3-state Potts model on the maple-leaf lattice, with J₁, J₁′, J₁″, J₂′ and J₂″

The infinite maple-leaf lattice consists of the integer points (x, y) with x + 3y not divisible by 7, with metric R² = x² + xy + y². Each site has one of 3 colours s, and H = Σ J δ(sᵢ, sⱼ), counting each pair once, with couplings labelled by symmetry class.

class | R² | example | pairs per site
1 | 1 | (1,0) to (2,0) | 1
1′ | 1 | (1,0) to (0,1) | 1
1″ | 1 | (0,1) to (1,1) | 1/2
2′ | 3 | (2,0) to (0,1) | 1
2″ | 3 | (1,0) to (0,2) | 1/2

Bound the ground-state energy per site, E₀, for (J₁, J₁′, J₁″, J₂′, J₂″) = (20, 3, 15, 12, −13), (3, 3, 3, 1, 1), (5, 4, 4, 2, −1) and (6, 3, 5, 3, 6).

With spatial averages P = ⟨δ(sᵢ, sⱼ)⟩, the energy per site is E = J₁P₁ + J₁′P₁′ + (1/2)J₁″P₁″ + J₂′P₂′ + (1/2)J₂″P₂″. An inequality that holds in every state of a small cluster can be averaged over all the cluster's symmetry images. That makes it a linear constraint on these moments in any configuration, periodic or not. Below, a, b, c, … are the values on a cluster's sites, in order, and brackets give the classes of their pairs. Each step adds a constraint that the last optimum violates, and minimizes E again. The steps were picked from a wider search, with the final certificate known.

For (20, 3, 15, 12, −13), E = 20P₁ + 3P₁′ + (15/2)P₁″ + 12P₂′ − (13/2)P₂″. Term by term, E ≥ −13/2 at the moments (P₁, P₁′, P₁″, P₂′, P₂″) = (0, 0, 0, 0, 1).
On the rhombus a (1,0), b (2,0), c (0,1), d (1,1) [ab, ad, bd in class 1; ac in 1′; cd in 1″; bc in 2′], unit weights give ⟨Σ N²⟩ = 4 + 6P₁ + 2P₁′ + 2P₁″ + 2P₂′ ≥ 4+1+1, or L₁ = −1 + 3P₁ + P₁′ + P₁″ + P₂′ ≥ 0. Here N is the total weight of the sites of one colour, and 3 integers with a given sum have the least Σ N² when as equal as possible. It was −1 at the last optimum; now linear programming gives E ≥ −7/2 at (0, 1, 0, 0, 1).
On the triangle a (1,0), b (0,1), c (0,2) [bc in 1; ab in 1′; ac in 2″], weights −1, 1, 1 give ⟨Σ N²⟩ = 3 + 2P₁ − 2P₁′ − 2P₂″ ≥ 1, or L₂ = 1 + P₁ − P₁′ − P₂″ ≥ 0. It was −1; now E ≥ −3/4 at (1/4, 1/4, 0, 0, 1).
The certificate is E + 3/4 = (23/4)L₁ + (11/4)L₂ + (7/4)P₁″ + (25/4)P₂′ + (15/4)(1 − P₂″), in which no term is negative. From above, a search of periodic cells suggests colour 1 where 3x − 5y ≡ 1, 2, 4, 10, 11, 17, 19, 20, 22, 26, 37, 41 mod 42; colour 2 for 3, 5, 6, 8, 12, 23, 27, 29, 30, 32, 38, 39; otherwise colour 3 (36-site cell). Per cell 6 of 36, 18 of 36, 0 of 18, 0 of 36 and 12 of 18 pairs are alike, and the moments are (1/6, 1/2, 0, 0, 2/3), so −3/4 ≤ E₀ ≤ 1/2. The gap, (15/4)·(1/3) = 5/4, comes from 1 − P₂″ = 1/3. The search did not close it.
Relative to the ordering energy (a uniformly random configuration’s energy minus this one’s), 12 − 1/2 = 23/2, the gap went 61%, 35%, 11%, and dropping one constraint widens it to 61% (L₁) or 35% (L₂). The simpler choice of colour 1 where 2x − y ≡ 2, 5 mod 7; colour 2 for 3, 4; otherwise colour 3 (6-site cell) has moments (0, 0, 1, 0, 1), so the certificate's nonzero term is P₁″ = 1, and it lies (7/4)·1 = 7/4 above the lower bound.

For (3, 3, 3, 1, 1), E = 3P₁ + 3P₁′ + (3/2)P₁″ + P₂′ + (1/2)P₂″. With L₁ and L₂, E ≥ 1 at (0, 0, 0, 1, 0).
On the rhombus a (1,0), b (0,1), c (1,1), d (0,2) [ac, bd in 1; ab, cd in 1′; bc in 1″; ad in 2″], unit weights give ⟨Σ N²⟩ = 4 + 4P₁ + 4P₁′ + 2P₁″ + 2P₂″ ≥ 4+1+1, or L₃ = −1 + 2P₁ + 2P₁′ + P₁″ + P₂″ ≥ 0. It was −1; now E ≥ 7/6 at (1/3, 0, 0, 0, 1/3).
The certificate is E − 7/6 = (2/3)L₁ + (1/2)L₃ + (4/3)P₁′ + (1/3)P₁″ + (1/3)P₂′. Take colour 1 at (0,−1), (2,−1), (4,−1), (6,−1), (−4,1), (0,1), (2,1), (6,1), (8,1), (−4,3), (0,3), (0,5); colour 2 at (5,−1), (−4,0), (−1,0), (1,0), (2,0), (4,0), (−5,1), (5,1), (7,1), (−3,2), (−1,2), (0,2), (2,2), (3,2), (5,2), (−5,3), (−3,3), (0,4); otherwise colour 3, with periods (2,4), (10,−8) (48-site cell). Per cell 16 of 48, 0 of 48, 0 of 24, 0 of 48 and 8 of 24 pairs are alike, which matches the optimum, so E₀ = 7/6.
Relative to the ordering energy, 3 − 7/6 = 11/6, the gap went 9.1%, 0, and dropping one constraint reopens it to 36% (L₁) or 9.1% (L₃). For general couplings the multipliers are (J₁ − J₂″)/3 on L₁, J₂″/2 on L₃, (3J₁′ − J₁ − 2J₂″)/3 on P₁′, (3J₁″ − 2J₁ − J₂″)/6 on P₁″ and (3J₂′ + J₂″ − J₁)/3 on P₂′. Varying J₁″ alone, the proof holds for J₁″ ≥ 7/3. Below 7/3 the structure is beaten by colour 1 where x − 4y ≡ 1, 3, 4, 6, 12, 16 mod 21; colour 2 for 2, 8, 10, 11, 13, 19; otherwise colour 3 (18-site cell), with moments (0, 0, 1, 0, 0).

For (5, 4, 4, 2, −1), E = 5P₁ + 4P₁′ + 2P₁″ + 2P₂′ − (1/2)P₂″. With L₁ to L₃, E ≥ 7/6 at (1/3, 0, 0, 0, 1).
On the sites of L₂, weights 1, 1, −1 give ⟨Σ N²⟩ = 3 − 2P₁ + 2P₁′ − 2P₂″ ≥ 1, or L₄ = 1 − P₁ + P₁′ − P₂″ ≥ 0. It was −1/3; now E ≥ 4/3 at (1/3, 0, 0, 0, 2/3).
The certificate is E − 4/3 = (11/6)L₁ + (1/2)L₄ + (5/3)P₁′ + (1/6)P₁″ + (1/6)P₂′. Take colour 1 where 2x − y ≡ 1, 6, 10, 12, 16, 18 mod 21; colour 2 for 2, 4, 8, 13, 17, 19; otherwise colour 3 (18-site cell). Per cell 6 of 18, 0 of 18, 0 of 9, 0 of 18 and 6 of 9 pairs are alike, which matches the optimum, so E₀ = 4/3.
Relative to the ordering energy, 25/6 − 4/3 = 17/6, the gap went 5.9%, 0, and dropping one constraint reopens it to 65% (L₁) or 5.9% (L₄). As P₂″ = 2/3 − (1/3)L₁ − L₄ + (4/3)P₁′ + (1/3)P₁″ + (1/3)P₂′, any configuration within ε of E₀ has 2/3 − 2ε ≤ P₂″ ≤ 2/3 + 2ε.

For (6, 3, 5, 3, 6), E = 6P₁ + 3P₁′ + (5/2)P₁″ + 3P₂′ + 3P₂″. With L₁ to L₄, E ≥ 9/4 at (1/4, 1/4, 0, 0, 0).
The certificate is E − 9/4 = (3/2)L₁ + (3/4)L₃ + (1/4)P₁″ + (3/2)P₂′ + (9/4)P₂″. Take colour 1 at (0,−1), (2,−1), (2,0), (4,0), (0,2), (2,2), (0,3), (0,5); colour 2 at (−3,0), (−1,0), (1,0), (3,0), (5,0), (0,1), (3,2), (0,4); otherwise colour 3, with periods (6,−2), (2,4) (24-site cell). Per cell 6 of 24, 6 of 24, 0 of 12, 0 of 24 and 0 of 12 pairs are alike, which matches the optimum, so E₀ = 9/4.
Relative to the ordering energy, 35/6 − 9/4 = 43/12, dropping one constraint reopens the gap to 21% (L₁) or 7.0% (L₃). For general couplings the multipliers are (J₁ − J₁′)/2 on L₁, (3J₁′ − J₁)/4 on L₃, (2J₁″ − J₁ − J₁′)/4 on P₁″, (J₁′ + 2J₂′ − J₁)/2 on P₂′ and (J₁ − 3J₁′ + 2J₂″)/4 on P₂″. Varying J₂″ alone, the proof holds for J₂″ ≥ 3/2.

The searches whose results were kept took 0.08 s, with candidate clusters and inequalities already listed.